CH₃ torsion in N-iodomethylamine: the A–E splitting

The CH₃ group of N-iodomethylamine (SMILES CNI) turns about its C–N bond. In cm⁻¹, on 2π-periodic functions,

H = −5.94 d²/dφ² + V, V = 1270(1 − cos 3φ)/2 − (1 − cos 6φ)/2.

V was fitted to MP2/def2-TZVPP energies along a relaxed scan, and F = 5.94 comes from the reduced moment of inertia; the rounded numbers define H.

H mixes the waves exp(imφ) only within a class of m modulo 3. Let E_A and E_E be the lowest levels for m ≡ 0 and m ≡ 1, and bound δ = E_E − E_A. All claims are about this model, not about experiment.

Bounds, including derived ones, are rounded outwards (lower ones down, upper ones up). Widths, ratios and the difference of two Ritz values come from the printed numbers.

With c = cos 3φ, V = 634 − 635c + c² ≥ 0. The positive function exp(bc) has local energy Hψ/ψ = V + 53.46(bc − b²(1 − c²)). At b = 2.3 that is 351.1966 − 512.042c + 283.8034c², least at c = 0.902, so by Barta's inequality both levels are at least 120.23.

In plane waves the diagonal is 5.94m² + 634.5, and m is coupled to m ± 3 by −317.5 and to m ± 6 by 0.25. For E_E keep the 5 waves m = −5, −2, 1, 4, 7, whose diagonal entries are 783, 658.26, 640.44, 729.54, 925.56. The lowest eigenvector of this block is about (0.275, 0.555, 0.630, 0.435, 0.176), and gives E_E ≤ 141.5.

Since V ≥ 0 and E_E ≤ 141.5, on the omitted waves H − E_E is at least the diagonal matrix 5.94m² − 141.5, which is 238.66 at m = −8, 452.5 at m = 10, 577.24 at m = −11 and 862.36 at m = 13, and larger beyond. Eliminating them (a Schur complement) therefore takes at most Σₘ H_am H_mb/(5.94m² − 141.5) from the block, as a matrix in a and b. The corners lose 317.5²/238.66 + 0.25²/577.24 = 422.38 at m = −5 and 317.5²/452.5 + 0.25²/862.36 = 222.78 at m = 7; the off-diagonal entries beside them lose −0.333 and −0.175, and the diagonal loses 0.000262 at m = −2 and 0.000138 at m = 4. With 60.5 subtracted from its diagonal, the lowered block has the positive pivots 300.1, 262.6, 196.7, 157.4, 4.3. So E_E ≥ 60.5.

Keeping more waves of least |m| in each class gives (fewer than 3 do not bound δ, and are left out):

waves | E_A | E_E | δ | width/final δ | time
3 | [−44319, 212] | ≤ 216.3 | no bound | – | 4 ms
5 | [95.1, 139.3] | [60.5, 141.5] | [−79, 47] | 1.4×10⁷ | 20 ms
7 | [125.6, 127.8] | [124.8, 128.2] | [−3.0, 2.6] | 620000 | 30 ms
9 | [126.647, 126.722] | [126.62, 126.76] | [−0.11, 0.12] | 25000 | 50 ms
11 | [126.6723, 126.6739] | [126.6718, 126.6751] | [−0.0021, 0.0028] | 540 | 70 ms
13 | [126.672718, 126.672738] | [126.672721, 126.672768] | [−1.7×10⁻⁵, 5.0×10⁻⁵] | 7.4 | 100 ms
15 | [126.67272237, 126.67272253] | [126.67273135, 126.67273177] | [8.82×10⁻⁶, 9.40×10⁻⁶] | 0.064 | 100 ms
17 | [126.67272240091, 126.67272240169] | [126.6727314227, 126.6727314252] | [9.0210×10⁻⁶, 9.0243×10⁻⁶] | 0.00037 | 200 ms
19 | [126.672722401012, 126.672722401016] | [126.672731423046, 126.672731423057] | [9.022030×10⁻⁶, 9.022045×10⁻⁶] | 1.7×10⁻⁶ | 200 ms

With 3 waves the omitted floor, 148.5 at |m| = 5, is not above the rounded upper bound 216.3, so E_E has no Schur bound. Barta's bound misses E_A by 6.4, or 710000 times δ, and the Schur bound overtakes it with 7 waves. The two levels' brackets separate with 15 waves. The difference of two Ritz values is no bound: with 13 waves it is 3.0×10⁻⁵. For N-iodomethylamine the splitting is 270.47 to 270.48 kHz, 1.52×10⁻⁶ of the free rotor's value 5.94 cm⁻¹.

Changing one thing at a time:

change | waves | E_A | δ | lower end/9.022030×10⁻⁶
CD₃ (F = 3.26) | 23 | [94.510, 94.511] | [8.610×10⁻⁹, 8.612×10⁻⁹] | 0.000954
CT₃ (F = 2.35) | 27 | [80.484, 80.485] | [7.424×10⁻¹¹, 7.425×10⁻¹¹] | 8.23×10⁻⁶
cos 6φ term dropped | 19 | [126.84, 126.85] | [8.96092×10⁻⁶, 8.96095×10⁻⁶] | 0.993
coefficient 1270 lowered to 1100 | 17 | [117.62, 117.63] | [3.119×10⁻⁵, 3.120×10⁻⁵] | 3.46
coefficient 1270 raised to 1500 | 19 | [137.99, 138.00] | [1.889×10⁻⁶, 1.890×10⁻⁶] | 0.209

Without the term in cos 6φ H is Mathieu's operator with q = 1270/53.46 ≈ 23.7561. The deep-well formula 320.76·√(2/π)·q^(3/4)·exp(−4√q) gives 9.395×10⁻⁶, which is 1.05 times the certified 8.96092×10⁻⁶.

Gaps and ratios use the printed bounds unless stated. Intermediate decimals and uncertified values are each rounded from full precision. The final splitting is the row with 19 waves.